# A lower bound that keeps the on-site repulsion, by freezing one spin at a time: 6 electrons in 6 orbitals of the molecule CC=[SiH]S

The molecule C₂H₆SSi (SMILES CC=[SiH]S, with its heavy atoms numbered from the left). Bond lengths in Å: C1–C2 1.50; C2–Si 1.75; S–H10 1.32. We keep 6 electrons in 6 atom-centred combinations of RHF/cc-pVDZ orbitals, and freeze the other 42. They are 1 = sp(S→H10), 2 = s(H10), 3 = sp(C1→C2), 4 = sp(C2→C1), 5 = p(C2), 6 = p(Si). Only the Coulomb integrals (pp|qq) and the larger exchange integrals (pq|pq) are kept, and the mean field of the others is included in h.

H = Σ h_pq E_pq + ½ Σ (pq|rs) (E_pq E_rs − δ_qr E_ps), where E_pq = a†_p↑ a_q↑ + a†_p↓ a_q↓. It is defined by these rounded integrals, in units of 5 millihartree, with h_pq = h_qp and (pq|rs) = (qp|rs) = (rs|pq). Any others are zero.
h11 = −313, h22 = −315, h33 = −347, h44 = −421, h55 = −383, h66 = −268, h12 = −65, h14 = 1, h23 = −1, h24 = 2, h34 = −89, h56 = −22
(11|11) = 119, (11|22) = 87, (11|33) = 23, (11|44) = 29, (11|55) = 32, (11|66) = 43, (22|22) = 158, (22|33) = 24, (22|44) = 31, (22|55) = 34, (22|66) = 37, (33|33) = 158, (33|44) = 100, (33|55) = 72, (33|66) = 39, (44|44) = 162, (44|55) = 117, (44|66) = 50, (55|55) = 114, (55|66) = 52, (66|66) = 74
(45|45) = 12

Proved bounds are rounded outwards, gaps and percentages come from the printed bounds, and a number after “at most” is rounded up. Means, estimates and other approximate numbers below are rounded one at a time, so a list of them can miss its exact total in the last digit, and one that shows as zero may just be small.

The aim is to bound the lowest energy E of 6 electrons from below, by an argument whose matrices have only one row for each orbital. Write n1 = E_11, T12 = E_12 + E_21 and so on, and |A|² = A†A.

## A trial state

For an upper bound use a Gutzwiller state ψ. Start from the determinant with these molecular orbitals, given as unnormalized combinations of orbitals 1 to 6:
two electrons in each of (10, 9, 0, 0, 0, 0), (0, 0, 19, 20, 0, 0) and (0, 0, 0, 0, 5, 4)
Expand it in occupations of the original orbitals, and multiply each term by g_p for every doubly occupied p, with g = (0.8, 0.85, 0.85, 0.85, 0.65, 0.65).
Summing exactly over its 64 determinants gives, for the occupations and the main hops,
⟨n1⟩ ≈ 1.06, ⟨n2⟩ ≈ 0.94, ⟨n3⟩ ≈ 0.96, ⟨n4⟩ ≈ 1.04, ⟨n5⟩ ≈ 1.13, ⟨n6⟩ ≈ 0.87, ⟨T12⟩ ≈ 1.96, ⟨T34⟩ ≈ 1.97, ⟨T45⟩ ≈ 0.00, ⟨T56⟩ ≈ 1.82
The one-electron part of H has the mean −2408.284 and the repulsion 838.631, both rounded up, so E ≤ −1569.65.

## Dropping the fluctuations

Measure the charges from round values near their means, δn = n − (1.1, 0.9, 1, 1, 1.1, 0.9), and let W = ½ Σ (pp|qq) δn_p δn_q, summed over all p and q. Each exchange integral contributes ½ (pq|pq)(T_pq² − n_p − n_q) to H. Centre its square in the same way, and let
X = 6 T45²
Then
H − W − X = −1172.155 − 37.4 n1 − 30.4 n2 − 6.8 n3 − 12.5 n4 − 19 n5 − 11.6 n6 − 65 T12 + T14 − T23 + 2 T24 − 89 T34 − 22 T56
Call the matrix of this one-electron operator F. Its eigenvalues, rounded down and checked exactly, are −99.9, −97.82, −37.61, 7, 31.17 and 79.44. The Coulomb matrix (pp|qq) is positive definite, so dropping W and X and filling the lowest levels gives Onsager's bound, E ≥ −1172.155 − 2·99.9 − 2·97.82 − 2·37.61 = −1642.815.

That is about 73.17 below the upper bound, and ⟨W⟩ in ψ accounts for 58.82 of it, because hopping keeps the charges fluctuating:
⟨δn1²⟩ ≈ 0.41, ⟨δn2²⟩ ≈ 0.41, ⟨δn3²⟩ ≈ 0.42, ⟨δn4²⟩ ≈ 0.42, ⟨δn5²⟩ ≈ 0.30, ⟨δn6²⟩ ≈ 0.30

## How much on-site repulsion can be kept

The next argument can handle on-site terms ½ u_p δn_p², so take as much of them out of W as leaves the rest a sum of squares. Then Σ u_p c_p² can't exceed Σ (pp|qq) c_p c_q for any charges c that add up to zero. The tightest limits from moving one charge between two orbitals, along with the tightest for each orbital, are
u1 + u2 ≤ 103, u1 + u6 ≤ 107, u3 + u4 ≤ 120, u4 + u5 ≤ 42, u5 + u6 ≤ 84
W is smallest on a pattern of charges near c = (0, 0, 0, −2, 3, −1), which gives the limit 4 u4 + 9 u5 + u6 ≤ 232.
Each unit of u_p gains about ½ ⟨δn_p²⟩, and the estimates here use unrounded values. Equal values can go up to about 15.7, for an estimated gain of 17.7. By this estimate, it is better to spend where the fluctuation is largest for its coefficient in these limits. Within the limits from every possible c, we maximize a weighted sum of the √(u_p + ū), where ū is the limit for equal values. We try weighting by the fluctuations, and then by how fast each u_p raises the next argument's bound, and keep the u with the higher bound. Tuning numerically gives
u = (28, 66, 78, 14, 6, 22), with an estimated gain of 42.6.
With these values, the rest of W is smallest on a pattern of charges near c = (−2, 2, −2, 3, −3, 2), which gives the limit 4 u1 + 4 u2 + 4 u3 + 9 u4 + 9 u5 + 4 u6 ≤ 990.
The δn add up to zero, so eliminate δn6 from W′ = W − ½ Σ u_p δn_p² and complete the square in each of the others in turn. The weights are about 29, 4.5, 24, 13 and 1.5, all positive, so W′ ≥ 0, and dropping it leaves a Hubbard model.

## Freezing one spin at a time

Let z_p = n_p − 1 and s_pσ = 2 a†_pσ a_pσ − 1, which is ±1. Then ½ u_p z_p² = Δ_p (1 + s_p↑ s_p↓), with Δ = u/4. Following Langer and Mattis, give half of this interaction to each spin. The up electrons then move in a potential ±Δ_p that the down electrons set:
K↑ = Σ M_pq (a†_p↑ a_q↑ − ½ δ_pq), with M_pq = f_pq + δ_pq Δ_p s_p↓,
and likewise for K↓. Off the diagonal, f = F. On it, f_pp = F_pp − u_p z̄_p − μ − v_p, where z̄ = z − δn is roughly the mean of z, and μ is a chemical potential, which is tuned, and usually puts zero between the filled and empty eigenvalues of f, or near a half-filled one. The terms v_p z_p are held back to cancel ones that the squares will produce, so v is adjusted to match those, both before and after the squares are rounded. Take
Δ = (7, 16.5, 19.5, 3.5, 1.5, 5.5)
z̄ = (0.1, −0.1, 0, 0, 0.1, −0.1)
μ = −21
v = (−0.6, 2.1, 0.9, 0, −0.3, 1)
Then f has the diagonal (−18.6, −4.9, 13.3, 8.5, 1.7, 10.6). The constant gains tr F + Σ Δ + ½ Σ u z̄² + μ Σ z, and becomes −1172.155 − 117.7 + 53.5 + 0.61 = −1235.745. So
H ≥ K↑ + K↓ − 1235.745 − 0.6 z1 + 2.1 z2 + 0.9 z3 − 0.3 z5 + z6

For two vectors χ and φ, let C = Σ χ_p a_p↑ and B = Σ (Mφ)_p a_p↑. The s_p↓ commute with every a_q↑, so B†B + BB† is just |Mφ|², and the terms with six fermion operators cancel between these two squares:
|wC + B|² + |wC† − B†|² = w² |χ|² + |Mφ|² + w ([C†, B] + [B†, C])
If the χ and φ run over dual bases, the commutators add up to 4K↑. Since s² = 1, |Mφ|² = φ·Qφ + 2 Σ Δ_p φ_p (fφ)_p s_p↓, where Q = f² + Δ². So, dividing by 4w and adding the two spins,
K↑ + K↓ ≥ −Σ (w |χ|² + φ·Qφ/w)/2 − Σ r_p z_p, with r_p = Δ_p Σ φ_p (fφ)_p/w,
where the unlabelled sums run over the basis, and each member has its own w > 0. Call the first sum the cost. The lower triangle of Q, rounded, is
1: 4621
2: 1530, 4526
3: −24, −186, 8479
4: −140, 31, −1942, 8011
5: 0, 0, 0, 0, 489
6: 0, 0, 0, 0, −271, 627

## Choosing the basis

The simplest choice makes χ = φ each orbital in turn, with w = √Q_pp. The cost is then about 68.0 + 67.3 + 92.1 + 89.5 + 22.1 + 25.0 = 364.0, which would give about −1599.7 if the terms in z still cancelled. That wastes the off-diagonal part of Q. Replacing the basis vector φ⁽ᵏ⁾ by φ⁽ᵏ⁾ − x φ⁽ʲ⁾, and χ⁽ʲ⁾ by χ⁽ʲ⁾ + x χ⁽ᵏ⁾, keeps the bases dual. To second order it is best at x = Q_jk/(w_j (w_j + w_k)), where it gains Q_jk²/(2 w_j w_k (w_j + w_k)). These are the pairs with a Q_jk that is not rounded to zero, or the twelve largest if there are more, worked out from the unrounded Q.

| j, k | x | estimated gain |
| --- | --- | --- |
| 1, 2 | 0.17 | 1.89 |
| 1, 3 | 0.00 | 0.00 |
| 1, 4 | −0.01 | 0.01 |
| 2, 3 | −0.02 | 0.02 |
| 2, 4 | 0.00 | 0.00 |
| 3, 4 | −0.12 | 1.26 |
| 5, 6 | −0.26 | 1.40 |

No basis can bring the cost below the trace of √Q, which is about 359.2. That is reached when Σ w χχᵀ = √Q, so take the χ from completing squares in √Q, which to first order gives the x above. We choose the basis before the last adjustment of v, and so with a Q slightly different from the one shown. The dual vectors φ form a triangular matrix. Round it to one decimal, move entries below its diagonal by 0.1 where that lowers the cost, and drop those that gain almost nothing. The χ are then the exact duals of the φ, and are shown rounded. Each w is near √(φ·Qφ/|χ|²), and each cost (w |χ|² + φ·Qφ/w)/2 is rounded up.

| φ | χ | φ·Qφ | w | cost |
| --- | --- | --- | --- | --- |
| (1, 0, 0, 0, 0, 0) | (1, 0.2, 0, 0, 0, 0) | 4621 | 67 | 69.33 |
| (−0.2, 1, 0, 0, 0, 0) | (0, 1, 0, 0, 0, 0) | 4099 | 64 | 64.03 |
| (0, 0, 1, 0, 0, 0) | (0, 0, 1, −0.1, 0, 0) | 8479 | 92 | 92.55 |
| (0, 0, 0.1, 1, 0, 0) | (0, 0, 0, 1, 0, 0) | 7707 | 88 | 87.79 |
| (0, 0, 0, 0, 1, 0) | (0, 0, 0, 0, 1, −0.3) | 489.1 | 21 | 23.1 |
| (0, 0, 0, 0, 0.3, 1) | (0, 0, 0, 0, 0, 1) | 508 | 23 | 22.55 |

They give r ≈ (−0.603, 2.088, 0.876, −0.016, −0.299, 0.957). Since |z_p| ≤ 1, what is left of Σ (v_p − r_p) z_p is at least −0.1. Hence
E ≥ −1235.745 − 69.33 − 64.03 − 92.55 − 87.79 − 23.1 − 22.55 − 0.1 = −1595.195
which closes 65% of the gap between Onsager's bound and the upper bound.

## Where the slack is

The lower bound is at most 25.55 below the upper bound. Evaluating each nonnegative part in ψ shows where that slack lies.

| part | slack |
| --- | --- |
| W′, the repulsion that was dropped | 16.20 |
| X, the exchange squares | 5.97 |
| the squares of the first row | 0.33 |
| the squares of the second row | 0.28 |
| the squares of the third row | 0.17 |
| the squares of the fourth row | 0.75 |
| the squares of the fifth row | 1.35 |
| the squares of the sixth row | 0.37 |
| rounding, and the leftover terms in z | 0.12 |
| rounding of the total and of the rows above | 0.01 |

## Result

So, rounding outwards, −1595.20 ≤ E ≤ −1569.65 is proved for this Hamiltonian. The window is 25.55 wide (about 128 millihartree). Diagonalizing in floating point gives E ≈ −1570.48, which isn't part of the proof.

# The same method for 6 electrons in 6 orbitals of the molecule CC=[SiH]S with its C1–C2 bond stretched to 1.75 Å

The molecule C₂H₆SSi (SMILES CC=[SiH]S, with its heavy atoms numbered from the left), with its C1–C2 bond stretched from 1.50 to 1.75 Å. Bond lengths in Å: S–H10 1.32. We keep 6 electrons in 6 atom-centred combinations of RHF/cc-pVDZ orbitals, and freeze the other 42. They are 1 = sp(S→H10), 2 = s(H10), 3 = sp(C1→C2), 4 = sp(C2→C1), 5 = p(C2), 6 = p(Si). Only the Coulomb integrals (pp|qq) and the larger exchange integrals (pq|pq) are kept, and the mean field of the others is included in h.

H = Σ h_pq E_pq + ½ Σ (pq|rs) (E_pq E_rs − δ_qr E_ps), where E_pq = a†_p↑ a_q↑ + a†_p↓ a_q↓. It is defined by these rounded integrals, in units of 5 millihartree, with h_pq = h_qp and (pq|rs) = (qp|rs) = (rs|pq). Any others are zero.
h11 = −313, h22 = −315, h33 = −321, h44 = −407, h55 = −372, h66 = −265, h12 = −65, h14 = 1, h23 = −1, h24 = 2, h34 = −59, h56 = −21
(11|11) = 119, (11|22) = 87, (11|33) = 22, (11|44) = 30, (11|55) = 32, (11|66) = 43, (22|22) = 158, (22|33) = 23, (22|44) = 31, (22|55) = 33, (22|66) = 37, (33|33) = 146, (33|44) = 86, (33|55) = 64, (33|66) = 36, (44|44) = 150, (44|55) = 112, (44|66) = 49, (55|55) = 114, (55|66) = 52, (66|66) = 74
(45|45) = 11

The aim is to bound the lowest energy E of 6 electrons from below, by an argument whose matrices have only one row for each orbital.

## A trial state

For an upper bound use a Gutzwiller state ψ. Start from the determinant with these molecular orbitals, given as unnormalized combinations of orbitals 1 to 6:
two electrons in each of (10, 9, 0, 0, 0, 0), (0, 0, 19, 20, 0, 0) and (0, 0, 0, 0, 5, 4)
Expand it in occupations of the original orbitals, and multiply each term by g_p for every doubly occupied p, with g = (0.8, 0.85, 0.8, 0.75, 0.65, 0.6).
Summing exactly over its 64 determinants gives, for the occupations and the main hops,
⟨n1⟩ ≈ 1.06, ⟨n2⟩ ≈ 0.94, ⟨n3⟩ ≈ 0.99, ⟨n4⟩ ≈ 1.01, ⟨n5⟩ ≈ 1.15, ⟨n6⟩ ≈ 0.85, ⟨T12⟩ ≈ 1.96, ⟨T34⟩ ≈ 1.94, ⟨T45⟩ ≈ 0.00, ⟨T56⟩ ≈ 1.79
The one-electron part of H has the mean −2289.21 and the repulsion 802.19, both rounded up, so E ≤ −1487.02.

## Dropping the fluctuations

Measure the charges from round values near their means, δn = n − (1.1, 0.9, 1, 1, 1.1, 0.9), and let W = ½ Σ (pp|qq) δn_p δn_q, summed over all p and q. Each exchange integral contributes ½ (pq|pq)(T_pq² − n_p − n_q) to H. Centre its square in the same way, and let
X = 5.5 T45²
Then
H − W − X = −1126.365 − 37.4 n1 − 32.5 n2 − 14.3 n3 − 23.3 n4 − 21.4 n5 − 12.6 n6 − 65 T12 + T14 − T23 + 2 T24 − 59 T34 − 21 T56
Its eigenvalues, rounded down and checked exactly, are −100.08, −77.92, −38.46, 4.45, 29.99 and 40.5. The Coulomb matrix (pp|qq) is positive definite, so dropping W and X and filling the lowest levels gives Onsager's bound, E ≥ −1126.365 − 2·100.08 − 2·77.92 − 2·38.46 = −1559.285.

That is about 72.27 below the upper bound, and ⟨W⟩ in ψ accounts for 56.28 of it, because hopping keeps the charges fluctuating:
⟨δn1²⟩ ≈ 0.41, ⟨δn2²⟩ ≈ 0.41, ⟨δn3²⟩ ≈ 0.38, ⟨δn4²⟩ ≈ 0.38, ⟨δn5²⟩ ≈ 0.29, ⟨δn6²⟩ ≈ 0.29

## How much on-site repulsion can be kept

The next argument can handle on-site terms ½ u_p δn_p², so take as much of them out of W as leaves the rest a sum of squares. Then Σ u_p c_p² can't exceed Σ (pp|qq) c_p c_q for any charges c that add up to zero. The tightest limits from moving one charge between two orbitals, along with the tightest for each orbital, are
u1 + u2 ≤ 103, u1 + u6 ≤ 107, u3 + u4 ≤ 124, u4 + u5 ≤ 40, u5 + u6 ≤ 84
W is smallest on a pattern of charges near c = (0, 0, 0, −2, 3, −1), which gives the limit 4 u4 + 9 u5 + u6 ≤ 240.
Equal values can go up to about 16.1, for an estimated gain of 17.2. Tuning numerically gives
u = (28, 66, 78, 14, 6, 22), with an estimated gain of 40.3.
With these values, the rest of W is smallest on a pattern of charges near c = (−1, 1, −1, 1, −1, 1), which gives the limit u1 + u2 + u3 + u4 + u5 + u6 ≤ 227.
The δn add up to zero, so eliminate δn6 from W′ = W − ½ Σ u_p δn_p² and complete the square in each of the others in turn. The weights are about 29, 4.5, 21, 16 and 2.4, all positive, so W′ ≥ 0, and dropping it leaves a Hubbard model.

## Freezing one spin at a time

Take
Δ = (7, 16.5, 19.5, 3.5, 1.5, 5.5)
z̄ = (0.1, −0.1, 0, 0, 0.1, −0.1)
μ = −23
v = (−0.4, 2.1, 0.6, −0.3, −0.3, 1.3)
Then f has the diagonal (−16.8, −5, 8.1, 0, 1.3, 11.3). The constant gains tr F + Σ Δ + ½ Σ u z̄² + μ Σ z, and becomes −1126.365 − 141.5 + 53.5 + 0.61 = −1213.755. So
H ≥ K↑ + K↓ − 1213.755 − 0.4 z1 + 2.1 z2 + 0.6 z3 − 0.3 z4 − 0.3 z5 + 1.3 z6

The lower triangle of Q, rounded, is
1: 4557
2: 1419, 4527
3: 6, −121, 3928
4: −147, −16, −480, 3498
5: 0, 0, 0, 0, 445
6: 0, 0, 0, 0, −265, 599

## Choosing the basis

The simplest choice makes χ = φ each orbital in turn, with w = √Q_pp. The cost is then about 67.5 + 67.3 + 62.7 + 59.1 + 21.1 + 24.5 = 302.2, which would give about −1516.0 if the terms in z still cancelled. That wastes the off-diagonal part of Q. These are the pairs with a Q_jk that is not rounded to zero, or the twelve largest if there are more, worked out from the unrounded Q.

| j, k | x | estimated gain |
| --- | --- | --- |
| 1, 2 | 0.16 | 1.64 |
| 1, 3 | 0.00 | 0.00 |
| 1, 4 | −0.02 | 0.02 |
| 2, 3 | −0.01 | 0.01 |
| 2, 4 | 0.00 | 0.00 |
| 3, 4 | −0.06 | 0.26 |
| 5, 6 | −0.28 | 1.49 |

No basis can bring the cost below the trace of √Q, which is about 298.6. That is reached when Σ w χχᵀ = √Q, so take the χ from completing squares in √Q, which to first order gives the x above.

| φ | χ | φ·Qφ | w | cost |
| --- | --- | --- | --- | --- |
| (1, 0, 0, 0, 0, 0) | (1, 0.2, 0, 0, 0, 0) | 4557 | 66 | 68.85 |
| (−0.2, 1, 0, 0, 0, 0) | (0, 1, 0, 0, 0, 0) | 4142 | 64 | 64.36 |
| (0, 0, 1, 0, 0, 0) | (0, 0, 1, −0.1, 0, 0) | 3928 | 62 | 62.99 |
| (0, 0, 0.1, 1, 0, 0) | (0, 0, 0, 1, 0, 0) | 3442 | 59 | 58.67 |
| (0, 0, 0, 0, 1, 0) | (0, 0, 0, 0, 1, −0.3) | 445 | 20 | 22.03 |
| (0, 0, 0, 0, 0.3, 1) | (0, 0, 0, 0, 0, 1) | 480.2 | 22 | 21.92 |

They give r ≈ (−0.433, 2.063, 0.624, −0.350, −0.324, 1.250). Since |z_p| ≤ 1, what is left of Σ (v_p − r_p) z_p is at least −0.22. Hence
E ≥ −1213.755 − 68.85 − 64.36 − 62.99 − 58.67 − 22.03 − 21.92 − 0.22 = −1512.795
which closes 64% of the gap between Onsager's bound and the upper bound.

## Where the slack is

The lower bound is at most 25.78 below the upper bound.

| part | slack |
| --- | --- |
| W′, the repulsion that was dropped | 15.94 |
| X, the exchange squares | 5.49 |
| the squares of the first row | 0.32 |
| the squares of the second row | 0.27 |
| the squares of the third row | 0.18 |
| the squares of the fourth row | 1.36 |
| the squares of the fifth row | 1.49 |
| the squares of the sixth row | 0.48 |
| rounding, and the leftover terms in z | 0.24 |
| rounding of the total and of the rows above | 0.01 |

## Result

So, rounding outwards, −1512.80 ≤ E ≤ −1487.02 is proved for this Hamiltonian. The window is 25.78 wide (about 129 millihartree). Diagonalizing in floating point gives E ≈ −1487.97, which isn't part of the proof.

# The same method for 6 electrons in 6 orbitals of the molecule CC=[SiH]S with its C1–C2 bond stretched to 2.05 Å

The molecule C₂H₆SSi (SMILES CC=[SiH]S, with its heavy atoms numbered from the left), with its C1–C2 bond stretched from 1.50 to 2.05 Å. Bond lengths in Å: C2–Si 1.75; S–H10 1.32. We keep 6 electrons in 6 atom-centred combinations of RHF/cc-pVDZ orbitals, and freeze the other 42. They are 1 = sp(S→H10), 2 = s(H10), 3 = sp(C1→C2), 4 = sp(C2→C1), 5 = p(C2), 6 = p(Si). Only the Coulomb integrals (pp|qq) and the larger exchange integrals (pq|pq) are kept, and the mean field of the others is included in h.

H = Σ h_pq E_pq + ½ Σ (pq|rs) (E_pq E_rs − δ_qr E_ps), where E_pq = a†_p↑ a_q↑ + a†_p↓ a_q↓. It is defined by these rounded integrals, in units of 5 millihartree, with h_pq = h_qp and (pq|rs) = (qp|rs) = (rs|pq). Any others are zero.
h11 = −312, h22 = −314, h33 = −291, h44 = −387, h55 = −361, h66 = −262, h12 = −65, h13 = 1, h14 = 2, h24 = 2, h34 = −38, h56 = −20
(11|11) = 119, (11|22) = 87, (11|33) = 21, (11|44) = 30, (11|55) = 32, (11|66) = 43, (22|22) = 158, (22|33) = 22, (22|44) = 31, (22|55) = 33, (22|66) = 37, (33|33) = 133, (33|44) = 73, (33|55) = 56, (33|66) = 33, (44|44) = 136, (44|55) = 107, (44|66) = 49, (55|55) = 113, (55|66) = 52, (66|66) = 75
(45|45) = 9

The aim is to bound the lowest energy E of 6 electrons from below, by an argument whose matrices have only one row for each orbital.

## A trial state

For an upper bound use a Gutzwiller state ψ. Start from the determinant with these molecular orbitals, given as unnormalized combinations of orbitals 1 to 6:
two electrons in each of (20, 19, 0, 0, 0, 0), (0, 0, 20, 19, 0, 0) and (0, 0, 0, 0, 4, 3)
Expand it in occupations of the original orbitals, and multiply each term by g_p for every doubly occupied p, with g = (0.85, 0.8, 0.6, 0.75, 0.6, 0.6).
Summing exactly over its 64 determinants gives, for the occupations and the main hops,
⟨n1⟩ ≈ 1.07, ⟨n2⟩ ≈ 0.93, ⟨n3⟩ ≈ 0.96, ⟨n4⟩ ≈ 1.04, ⟨n5⟩ ≈ 1.15, ⟨n6⟩ ≈ 0.85, ⟨T12⟩ ≈ 1.96, ⟨T34⟩ ≈ 1.85, ⟨T45⟩ ≈ 0.00, ⟨T56⟩ ≈ 1.76
The one-electron part of H has the mean −2178.5246 and the repulsion 768.6145, both rounded up, so E ≤ −1409.91.

## Dropping the fluctuations

Measure the charges from round values near their means, δn = n − (1.1, 0.9, 1, 1, 1.2, 0.8), and let W = ½ Σ (pp|qq) δn_p δn_q, summed over all p and q. Each exchange integral contributes ½ (pq|pq)(T_pq² − n_p − n_q) to H. Centre its square in the same way, and let
X = 4.5 T45²
Then
H − W − X = −1092.255 − 38.5 n1 − 32.9 n2 − 15 n3 − 22 n4 − 16.9 n5 − 14.5 n6 − 65 T12 + T13 + 2 T14 + 2 T24 − 38 T34 − 20 T56
Its eigenvalues, rounded down and checked exactly, are −100.93, −56.52, −35.74, 4.33, 19.64 and 29.39. The Coulomb matrix (pp|qq) is positive definite, so dropping W and X and filling the lowest levels gives Onsager's bound, E ≥ −1092.255 − 2·100.93 − 2·56.52 − 2·35.74 = −1478.635.

That is about 68.73 below the upper bound, and ⟨W⟩ in ψ accounts for 51.50 of it, because hopping keeps the charges fluctuating:
⟨δn1²⟩ ≈ 0.40, ⟨δn2²⟩ ≈ 0.40, ⟨δn3²⟩ ≈ 0.31, ⟨δn4²⟩ ≈ 0.31, ⟨δn5²⟩ ≈ 0.27, ⟨δn6²⟩ ≈ 0.27

## How much on-site repulsion can be kept

The next argument can handle on-site terms ½ u_p δn_p², so take as much of them out of W as leaves the rest a sum of squares. Then Σ u_p c_p² can't exceed Σ (pp|qq) c_p c_q for any charges c that add up to zero. The tightest limits from moving one charge between two orbitals, along with the tightest for each orbital, are
u1 + u2 ≤ 103, u1 + u6 ≤ 108, u3 + u4 ≤ 123, u4 + u5 ≤ 35, u4 + u6 ≤ 113, u5 + u6 ≤ 84
W is smallest on a pattern of charges near c = (0, 0, 0, −3, 4, −1), which gives the limit 9 u4 + 16 u5 + u6 ≤ 417.
Equal values can go up to about 15.2, for an estimated gain of 15.1. Tuning numerically gives
u = (30, 64, 70, 14, 8, 26), with an estimated gain of 36.8.
With these values, the rest of W is smallest on a pattern of charges near c = (2, −2, 2, −3, 3, −2), which gives the limit 4 u1 + 4 u2 + 4 u3 + 9 u4 + 9 u5 + 4 u6 ≤ 999.
The δn add up to zero, so eliminate δn6 from W′ = W − ½ Σ u_p δn_p² and complete the square in each of the others in turn. The weights are about 26, 4.3, 19, 18 and 1.2, all positive, so W′ ≥ 0, and dropping it leaves a Hubbard model.

## Freezing one spin at a time

Take
Δ = (7.5, 16, 17.5, 3.5, 2, 6.5)
z̄ = (0.1, −0.1, 0, 0, 0.2, −0.2)
μ = −20
v = (−0.9, 1.3, 1.5, −0.2, −0.4, 1.1)
Then f has the diagonal (−20.6, −7.8, 3.5, −1.8, 1.9, 9.6). The constant gains tr F + Σ Δ + ½ Σ u z̄² + μ Σ z, and becomes −1092.255 − 139.8 + 53 + 1.15 = −1177.905. So
H ≥ K↑ + K↓ − 1177.905 − 0.9 z1 + 1.3 z2 + 1.5 z3 − 0.2 z4 − 0.4 z5 + 1.1 z6

The lower triangle of Q, rounded, is
1: 4711
2: 1850, 4546
3: −93, −141, 1764
4: −213, −149, −63, 1467
5: 0, 0, 0, 0, 408
6: 0, 0, 0, 0, −230, 534

## Choosing the basis

The simplest choice makes χ = φ each orbital in turn, with w = √Q_pp. The cost is then about 68.6 + 67.4 + 42.0 + 38.3 + 20.2 + 23.1 = 259.6, which would give about −1437.5 if the terms in z still cancelled. That wastes the off-diagonal part of Q. These are the pairs with a Q_jk that is not rounded to zero, or the twelve largest if there are more, worked out from the unrounded Q.

| j, k | x | estimated gain |
| --- | --- | --- |
| 1, 2 | 0.20 | 2.72 |
| 1, 3 | −0.01 | 0.01 |
| 1, 4 | −0.03 | 0.08 |
| 2, 3 | −0.02 | 0.03 |
| 2, 4 | −0.02 | 0.04 |
| 3, 4 | −0.02 | 0.02 |
| 5, 6 | −0.26 | 1.31 |

No basis can bring the cost below the trace of √Q, which is about 255.2. That is reached when Σ w χχᵀ = √Q, so take the χ from completing squares in √Q, which to first order gives the x above.

| φ | χ | φ·Qφ | w | cost |
| --- | --- | --- | --- | --- |
| (1, 0, 0, 0, 0, 0) | (1, 0.2, 0, 0, 0, 0) | 4711 | 67 | 70 |
| (−0.2, 1, 0, 0, 0, 0) | (0, 1, 0, 0, 0, 0) | 3994.3 | 63 | 63.21 |
| (0, 0, 1, 0, 0, 0) | (0, 0, 1, 0, 0, 0) | 1764 | 42 | 42 |
| (0, 0, 0, 1, 0, 0) | (0, 0, 0, 1, 0, 0) | 1467 | 38 | 38.31 |
| (0, 0, 0, 0, 1, 0) | (0, 0, 0, 0, 1, −0.3) | 407.6 | 19 | 21.09 |
| (0, 0, 0, 0, 0.3, 1) | (0, 0, 0, 0, 0, 1) | 433.1 | 21 | 20.82 |

They give r ≈ (−0.856, 1.321, 1.458, −0.166, −0.355, 1.114). Since |z_p| ≤ 1, what is left of Σ (v_p − r_p) z_p is at least −0.2. Hence
E ≥ −1177.905 − 70 − 63.21 − 42 − 38.31 − 21.09 − 20.82 − 0.2 = −1433.535
which closes 66% of the gap between Onsager's bound and the upper bound.

## Where the slack is

The lower bound is at most 23.63 below the upper bound.

| part | slack |
| --- | --- |
| W′, the repulsion that was dropped | 14.70 |
| X, the exchange squares | 4.47 |
| the squares of the first row | 0.36 |
| the squares of the second row | 0.16 |
| the squares of the third row | 0.08 |
| the squares of the fourth row | 1.77 |
| the squares of the fifth row | 1.43 |
| the squares of the sixth row | 0.41 |
| rounding, and the leftover terms in z | 0.23 |
| rounding of the total and of the rows above | 0.02 |

## Result

So, rounding outwards, −1433.54 ≤ E ≤ −1409.91 is proved for this Hamiltonian. The window is 23.63 wide (about 118 millihartree). Diagonalizing in floating point gives E ≈ −1410.84, which isn't part of the proof.